A moment bootstrap for the Hubbard model on the square bilayer at n = 1

Spin-½ electrons move on an infinite two-dimensional lattice with sites A and B in each cell. Each cell's bonds, with the far end's cell offset in brackets, are of two types:
  α: A–A(1,0), B–B(1,0), A–A(0,1), B–B(0,1), with t = 1
  β (between the layers): A–B, with t = 0.5
Each site has five bonds.

  H = −Σ_bonds t T_ij + Σ_sites (U/2) q_i²,

with T_ij = Σ_σ (c†_iσ c_jσ + h.c.) and q_i = n_i − 1. Here U = 2. There is n = 1 electron per site, and e is the ground-state energy per site. Which families of operators raise the lower bound on e most?

Bounds on e are rounded outwards (lower ones down, upper ones up). Gaps and percentages come from the rounded bounds.

For any operators O_a, the matrix ⟨O_a† O_b⟩ is positive semidefinite. The expectation values (moments) of a ground state averaged over the symmetries of H, particle–hole included, obey this. So the least energy of all symmetric moments that do, and that have the given density, is a lower bound, which a sum of squares certifies. Sites are named by position, so B10 is site B of cell (1,0). The equation of motion
  [c↑(A11), H] = −[c↑(A01) + c↑(A10) + c↑(A12) + c↑(A21)] + 2(n↓(A11) − ½) c↑(A11) − 0.5 c↑(B11)
suggests which O to try.

Positive density matrices on single bonds, kept throughout, give e ≥ −4.0277. At that optimum the amplitudes g = ⟨c†_i↑ c_j↑⟩ around a site have Σg² = 5 × 0.497² ≈ 1.235, above Pauli's limit ⟨n↑⟩(1 − ⟨n↑⟩) = 0.500 × 0.500 ≈ 0.250. Operators are taken from windows: those of radius 0 to 2, counted in bonds, around the sites A00 A01 A10 hold 3, 13 and 31 sites. Taking as O every c_i and c†_i in the largest window gives −1.7366. That optimum has Σg² = 4 × 0.2053² + 0.1383² ≈ 0.188. The site is empty, spin up, spin down or doubly occupied with probabilities 0.022, 0.478, 0.478 and 0.022, for which Cauchy–Schwarz allows 0.478(√0.022 + √0.022)² ≈ 0.042, so no state has these moments. Adding b_iσ = (2n_i,−σ − 1)c_iσ gives −1.3691. With windows of radius 0, 1 and 2 this bound is −2.8658, −1.4401 and −1.3691.

Upper bounds come from trial states. Uncorrelated sites, filled at random so as to minimize just the on-site terms, have energy 0. A Hartree–Fock state in a doubled cell (local spins up to 0.16, hardly any net spin) gives e ≤ −1.1930. Separate strips holding 4/5 of the bonds, in matrix-product states of bond dimension 50, give e ≤ −0.9393. A gap is the distance from a lower bound to −1.1930, relative to the energy 1.1930 gained over the uncorrelated sites.

Each round now tries every remaining family and keeps the best. One-site operators fill the window of radius 2, and the others that of radius 1, which has 17 bonds. Here a pair i, j is a bond; l is two bonds from i; S is the spin. Adjoints and all spin components are included. The 4-site ρ is the density matrix of the sites A00 B00 A01 B01. A ground state also has ⟨[H, O]⟩ = 0, which is tried for number-conserving O of low degree whose equation needs no new moments. Each entry is the rise of the rounded lower bound, in percent of the distance 0.1761 from −1.3691 to the upper bound, and 0 stands for anything under 0.05.
family | new moments at first | round 1 | round 2 | round 3 | round 4
{n_i, n_i², S_i, c†_i c_j} | 188 | 0 | 0 | 0 | 0.1
{c_i c_i, c_i c_j} | 71 | 0 | 0 | 0 | 0
q_i c_j | 96 | 1.9 | 0.4 | 0.3 | 0.2
S_i c_j | 128 | 6.9 | kept | kept | kept
c†_i c_j c_j | 95 | 0.4 | 0.1 | 0.1 | 0.2
S_i S_j | 65 | 0 | 0 | 0 | 0
q_i q_j | 26 | 0 | 0 | 0 | 0
S_i b_j | 128 | 3.1 | 1.1 | 3.0 | kept
S_i c_l | 325 | 4.7 | 5.1 | kept | kept
4-site ρ | 160 | 0 | 0 | 0 | 0.1
⟨[H, O]⟩ = 0 | 0 | no equations | no equations | no equations | no equations
Once S_i c_l is in, the gain from S_i b_j grows from 1.1% to 3.0%. Most of what q_i c_j offered in round 1 is also supplied by S_i c_j.

In the ladder each row adds to those above it. The last columns are some uncertified means at one optimum. Sums and limits use their unrounded values.
added | moments | largest matrix | seconds for this solve alone | lower bound | gap | q_i² | T_ij on α | T_ij on β | S_i·S_j on α | S_i·S_j on β | Σg² | its Cauchy–Schwarz limit
bonds only | 13 | 4 | <0.1 | −4.0277 | 238% | 0.445 | 1.988 | 1.988 | −0.416 | −0.416 | 1.235 | 0.247
c_i | 23 | 31 | <0.1 | −1.7366 | 46% | 0.044 | 0.821 | 0.553 | −0.717 | −0.572 | 0.188 | 0.042
b_i | 46 | 62 | <0.1 | −1.3691 | 15% | 0.332 | 0.791 | 0.478 | −0.283 | −0.215 | 0.171 | 0.222
S_i c_j | 174 | 96 | 0.2 | −1.3570 | 14% | 0.360 | 0.798 | 0.486 | −0.107 | −0.050 | 0.174 | 0.230
S_i c_l | 644 | 156 | 2 | −1.3481 | 13% | 0.372 | 0.797 | 0.504 | −0.096 | −0.041 | 0.175 | 0.234
S_i b_j | 1055 | 190 | 3 | −1.3429 | 13% | 0.381 | 0.798 | 0.508 | −0.095 | −0.039 | 0.175 | 0.236
q_i c_j | 1344 | 224 | 4 | −1.3426 | 13% | 0.381 | 0.798 | 0.509 | −0.095 | −0.039 | 0.175 | 0.236
all the others at once | 2208 | 258 | 13 | −1.3407 | 12% | 0.391 | 0.802 | 0.511 | −0.092 | −0.038 | 0.177 | 0.238
A spin with five neighbours has Σ_j S_i·S_j ≥ −1.75. In the row 'b_i', a site holds a spin with probability 0.668, which allows −1.169, yet the sum is −1.345. The later rows respect this to 0.01.

From the bound −1.3426 after round 4, leaving out c_i costs 0.2788; b_i costs 0.1358; S_i c_l costs 0.0120; S_i b_j costs 0.0049; S_i c_j costs 0.0037; q_i c_j costs 0.0003.

The gap 0.1477 of the best bound splits among the terms of H by the difference of their uncertified means:
term | coefficient per site | mean in the bound | in the best trial state | part of the gap
q_i² | 1 | 0.391 | 0.450 | 0.059
T_ij on α bonds | −2 | 0.802 | 0.769 | 0.066
T_ij on β bonds | −0.25 | 0.511 | 0.421 | 0.023

Result: −1.3407 ≤ e ≤ −1.1930, a gap of 12%.